Frustrating spins 1/2 on a polyhedron of 12 triangles and 2 quadrilaterals

All 10 sites have spin s = 1/2. H = Σ J Sᵢ·Sⱼ over 22 bonds:
J = 1 on 1–2, 1–4, 2–3, 2–8, 2–10, 3–4, 4–5, 4–6, 4–7, 5–9, 6–9, 7–9, 8–9, 9–10
J = x on 1–3, 1–7, 3–5, 5–6, 5–10, 6–7, 7–8, 8–10
As x rises from 0, bound the first point x* at which the ground state's total spin changes.

Bounds are rounded outwards (lower ones down, upper ones up), and the intercepts and slopes of the states' lines are rounded up. Percentages come from the printed bounds.

Write H = A + xB. For x ≤ 0, Lieb–Mattis applies to the sublattices {1,3,5,6,7,8,10} and {2,4,9}, of spins 7×1/2 = 7/2 and 3×1/2 = 3/2, so S = 2. Let E be the lowest energy with S = 2, and F that of the other 5 sectors. Certified diagonalization (<0.1 s) gives, at x = 0:
S | multiplets | energy ≥ | slope ⟨B⟩ ≤
0 | 42 | −3.415 | 0.406
1 | 90 | −4.117 | 0.707
2 | 75 | −4.898 | 1.904
3 | 35 | −2.775 | 1.957
4 | 9 | 0.085 | 1.991
5 | 1 | 3.499 | 2.001

Split B into solvable pieces, with S(…) summing spins:
  0.5 S₅·S(3,6,10) ≥ −0.5×(1/2)×(3/2 + 1) = −0.625; likewise S₇·S(1,6,8)
  0.5 S₁·S(3,7) ≥ −0.5×(1/2)×(1 + 1) = −0.5; likewise S₃·S(1,5), S₈·S(7,10) and S₁₀·S(5,8)
  0.5 S₆·S(5,7) ≥ −0.5×(1/2)×(1 + 1) = −0.5
Pairs in several pieces get their full J: 2×0.5 = 1 on 1–3, 1–7, 5–6 (and pairs equivalent by symmetry). So B ≥ −2×0.625 − 4×0.5 − 0.5 = −3.75. By Weyl, F ≥ −4.117 − 3.75x while E's state at x = 0 gives E ≤ −4.897 + 1.904x, so x* ≥ 0.78/5.654 ≥ 0.137.

E and F are concave, so they lie above their chords and below their states' lines ⟨A⟩ + x⟨B⟩. The spin holds while one of E's lines is under F's chords, and has changed once one of F's lines is under E's chords. A coarse scan first finds the spin changed at x = 0.5, so start there.
x = 0.5: E ≥ −3.958 with line −4.881 + 1.849x, and F ≥ −4.105 (S = 1) with line −3.961 − 0.285x.
  −4.881 + 1.849x minus F's chord is −0.764 at 0 and 0.1485 at 0.5, so x* ≥ 0.5×0.764/0.9125 ≥ 0.418.
  −3.961 − 0.285x minus E's chord is 0.937 at 0 and −0.1455 at 0.5, so x* ≤ 0.5×0.937/1.0825 ≤ 0.433.
x = 0.425: E ≥ −4.0967 with line −4.8873 + 1.8605x, and F ≥ −4.0842 (S = 1) with line −3.9776 − 0.2505x.
  [0, 0.425] is safe: at worst, at 0.425, −4.096 < −4.085.
  −4.8873 + 1.8605x minus F's chord is −0.0123875 at 0.425 and 0.14795 at 0.5, so x* ≥ 0.425 + 0.075×0.0123875/0.1603375 ≥ 0.4307.
  −3.9776 − 0.2505x minus E's chord is 0.0126375 at 0.425 and −0.14485 at 0.5, so x* ≤ 0.425 + 0.075×0.0126375/0.1574875 ≤ 0.4311.

So 0.4307 ≤ x* ≤ 0.4311. The width is 0.093% of the lower end, and Weyl's bound reached 32% of that end. To first order in x, S = 1 would cross at (−4.117 + 4.898)/(1.904 − 0.707) ≈ 0.652. Classical spins start to cant near 0.400. Further diagonalization finds a ground state with S = 1 at x = 0.432 and 0.5; S = 0 at x = 1, 1.5 and 2; S = 1 at x = 3, 5 and 10.